Stability against breakup of d K⁺ d̄ π⁻

Four point charges move in continuous three-dimensional space, with H = Σ pᵢ²/2mᵢ + Σᵢ<ⱼ qᵢqⱼ/rᵢⱼ and ħ = 1. Particles 1 to 4 are d, d̄, K⁺, π⁻, with charges +1, −1, +1, −1 and masses 17.75, 17.75, 4.672, 1.321 in muon masses, so that energies are in muonic hartree. Only Coulomb forces act, and nothing decays. E is the bottom of the spectrum, at zero total momentum. Labels such as 12 name groups of particles. Is there a bound state, and by how much?

All bounds are rounded outwards (lower ones down, upper ones up). Percentages come from the printed numbers and, except the first trial function's, are rounded down.

By the HVZ theorem the continuum starts at the lowest breakup into two fragments. A trial energy proves binding only against lower bounds on those. A fragment with no attraction counts as 0, and a pair with attraction −g/r and ν = 1/mᵢ + 1/mⱼ has −g²/(2ν). Triples are bounded below by a verified local energy (Barta) or by their pairs. Upper bounds come from Gaussians or from their own breakups. Rounded outwards:
12 (d d̄): g = 1, ν = 1/17.75 + 1/17.75, energy −4.4375
14 (d π⁻): g = 1, ν = 1/17.75 + 1/1.321, energy [−0.614749, −0.614748]
23 (d̄ K⁺): g = 1, ν = 1/17.75 + 1/4.672, energy [−1.849256, −1.849255]
34 (K⁺ π⁻): g = 1, ν = 1/4.672 + 1/1.321, energy [−0.514911, −0.514910]
123 (d d̄ K⁺): [−4.444880, −4.437500], not shown to be below its pair 12
124 (d d̄ π⁻): [−4.443960, −4.437500], not shown to be below its pair 12
134 (d K⁺ π⁻): [−0.629965, −0.627339], at least 2.0% below its pair 14
234 (d̄ K⁺ π⁻): [−1.852020, −1.849255], not shown to be below its pair 23

The breakups are:
fragments | their charges | energy
12 + 34 | 0, 0 | [−4.952411, −4.952410]
124 + 3 | −1, +1 | [−4.443960, −4.437500]
123 + 4 | +1, −1 | [−4.444880, −4.437500]
14 + 23 | 0, 0 | [−2.464005, −2.464003]
234 + 1 | −1, +1 | [−1.852020, −1.849255]
134 + 2 | +1, −1 | [−0.629965, −0.627339]
13 + 24 | +2, −2 | 0
The lowest is 12 + 34.

A first trial function is exp(−Σ aᵢⱼrᵢⱼ²), with a₁₂ = 22, a₁₄ = 0.0040, a₂₃ = 0.026, a₃₄ = 0.30 and the rest zero. Its kinetic energy is (3/2)Σaν ≈ (3/2)(22 × 0.1127 + 0.0040 × 0.8133 + 0.026 × 0.2704 + 0.30 × 0.9710) ≈ 4.17. Each ⟨1/r⟩ is √(8/(πΩ)), where Ω is the pair's resistance in a network of conductances aᵢⱼ: Ω₁₂ = 0.04545, Ω₁₃ = 33.43, Ω₁₄ = 35.84, Ω₂₃ = 33.39, Ω₂₄ = 35.81, Ω₃₄ = 3.295. The potential energy is −7.485 + 0.2760 − 0.2666 − 0.2762 + 0.2667 − 0.8791 ≈ −8.36. The total, about −4.19, is 15% short of −4.952411.

Sums of such Gaussians, with every aᵢⱼ locally optimized as a random search adds terms, under a growing cap on their widths, give in ball arithmetic the upper bounds U. Margins are relative, and rounded down.
Gaussians | U | margin below −4.952411 | seconds
1 | −4.1998 | −15.2% | 0.1
3 | −4.8448 | −2.18% | 0.5
8 | −4.9401 | −0.249% | 1.3
20 | −4.951347 | −0.0215% | 3.0
60 | −4.952259 | −0.00307% | 6.2
200 | −4.952330 | −0.00164% | 19

The best U stays 8.0×10⁻⁵ above the fragments' upper bound, with ⟨r₁₄⟩ = 54 in the last trial state. So no binding is found, though these bounds don't exclude it. A separate splitting of H into triples gives E ≥ −5.000, so the binding energy is at most 0.0476.